Classical Heisenberg spins on the two-leg ladder, with J₁, J₁′, J₂ and J₅

The infinite two-leg ladder consists of the integer points (x, y) with y = 0 or 1, with metric R² = x² + y². Each site has a classical unit vector S in three dimensions, and H = Σ J Sᵢ·Sⱼ, counting each pair once, with couplings labelled by symmetry class.

class | R² | example | pairs per site
1 | 1 | (0,0) to (1,0) | 1
1′ | 1 | (0,0) to (0,1) | 1/2
2 | 2 | (0,0) to (1,1) | 1
5 | 9 | (0,0) to (3,0) | 1

Bound the ground-state energy per site, E₀, for (J₁, J₁′, J₂, J₅) = (5, −5, 2, −1), (−5, 5, 1, 1), (−5, −1, 2, 1) and (−3, −3, 1, −1).

Decimal bounds are rounded outwards (lower ones down, upper ones up). The field that saturates the spins is rounded up, and gaps come from the printed bounds.

The Luttinger–Tisza method relaxes |S| = 1 on every site to ⟨|S|²⟩ = 1 on average. The energy is then a quadratic form in Fourier modes, so E₀ ≥ min λ(k), where λ is the lowest eigenvalue of Λ = ½ Σ J e^(ik·r), summed over the separations r from one sublattice to another. Here k·r = ux, and the sublattices are those of (0,0) and (0,1). The nonzero upper entries are
Λ₁₁ = Λ₂₂ = J₁ cos u + J₅ cos 3u
Λ₁₂ = (1/2)J₁′ + J₂ cos u

Symmetric points of the zone, with some exact eigenvalues, are:
k₁ = 0°: (2J₁ − J₁′ − 2J₂ + 2J₅)/2, (2J₁ + J₁′ + 2J₂ + 2J₅)/2
k₂ = 180°: (J₁′ − 2J₁ − 2J₂ − 2J₅)/2, (2J₂ − 2J₁ − J₁′ − 2J₅)/2

For (5, −5, 2, −1), in terms of each class's mean C = ⟨Sᵢ·Sⱼ⟩, the energy per site is E = 5C₁ − (5/2)C₁′ + 2C₂ − C₅ ≥ −21/2.
In floating point, λ = 7/2, −17/2 at the symmetric points. The least found is −8.5858, at k = 155.9°. A grid of N steps along each reciprocal period misses at most B(2π/N)²/8, where B sums bounds on Λ's second derivatives in those phases. With B = 16, the grids N = 8, 64, 8192 (refined only where needed, in interval arithmetic) have the least λ = −17/2, −8.5845, −8.5858, and so prove E₀ ≥ −9.8, −8.604, −8.5859.
Coplanar spins at azimuth k·r + φ on the site at r (one φ for each sublattice), with k = 155.9°, φ = (0°, 0°), all at polar angle 90° (as whenever none is given), have C = (−0.912834, 1, −0.912834, −0.304033) and E ≤ −8.5858. So −8.5859 ≤ E₀ ≤ −8.5858. Relative to the size of the upper bound, the gaps were 22% (bonds) and 0.0012% (Luttinger–Tisza, all from the grid and rounding). The lower bound used only ⟨|S|²⟩ = 1, so it holds for every mode. The uniform mode has eigenvalue 7/2, so at magnetization M, E ≥ −8.5859 + 12.0859M², and a field h ≥ 24.18, which adds −hM, saturates the spins.

For (−5, 5, 1, 1), E = −5C₁ + (5/2)C₁′ + C₂ + C₅ ≥ −19/2.
Here λ = −15/2, 5/2 at the symmetric points. The least found is −7.6962, at k = 30°. With B = 15, the grids N = 8, 64, 8192 have the least λ = −15/2, −7.6935, −7.69615, and so prove E₀ ≥ −8.66, −7.712, −7.6962.
Coplanar spins with k = 30°, φ = (0°, 180°) have C = (0.86603, −1, −0.86603, 0) and E ≤ −7.6961. So −7.6962 ≤ E₀ ≤ −7.6961. The gaps were 23% (bonds) and 0.0013% (Luttinger–Tisza, all from the grid and rounding).

For (−5, −1, 2, 1), E = −5C₁ − (1/2)C₁′ + 2C₂ + C₅ ≥ −17/2. A squared sum of the spins a, b, c, … of a cluster is never negative, and averaging it over the cluster's symmetry images constrains these means. Brackets give the classes of its pairs. Elaborate squares can do better than simple ones, but are listed only where they match the best bound from λ.
On the square a (0,0), b (1,0), c (0,1), d (1,1) [ab, cd in class 1; ac, bd in 1′; ad, bc in 2], ⟨|a − b − c + d|²⟩ = 4 − 4C₁ − 4C₁′ + 4C₂, so L₁ = 1 − C₁ − C₁′ + C₂ ≥ 0. So E + 15/2 = (1/2)L₁ + (9/2)(1 − C₁) + (3/2)(1 + C₂) + (1 + C₅) ≥ 0.
Here λ = −11/2, 3/2 at the symmetric points. The least found is −5.5858, at k = 24.1°. With B = 16, the grids N = 8, 64, 8192 have the least λ = −11/2, −5.5845, −5.5858, and so prove E₀ ≥ −6.8, −5.604, −5.5859.
Coplanar spins with k = 24.1°, φ = (0°, 180°) have C = (0.912834, −1, −0.912834, 0.304033) and E ≤ −5.5858. So −5.5859 ≤ E₀ ≤ −5.5858. The gaps were 52% (bonds), 34% (squares) and 0.0018% (Luttinger–Tisza, all from the grid and rounding).

For (−3, −3, 1, −1), E = −3C₁ − (3/2)C₁′ + C₂ − C₅ ≥ −13/2. Better, E + 9/2 = L₁ + 2(1 − C₁) + (1/2)(1 − C₁′) + (1 − C₅) ≥ 0.
Here λ = −9/2, 3/2 at the symmetric points. The least found is −9/2, at k₁.
Collinear spins with k = 0°, φ = (0°, 0°) have C = (1, 1, 1, 1) and E = −9/2. So E₀ = −9/2. The gaps were 44% (bonds) and 0 (squares).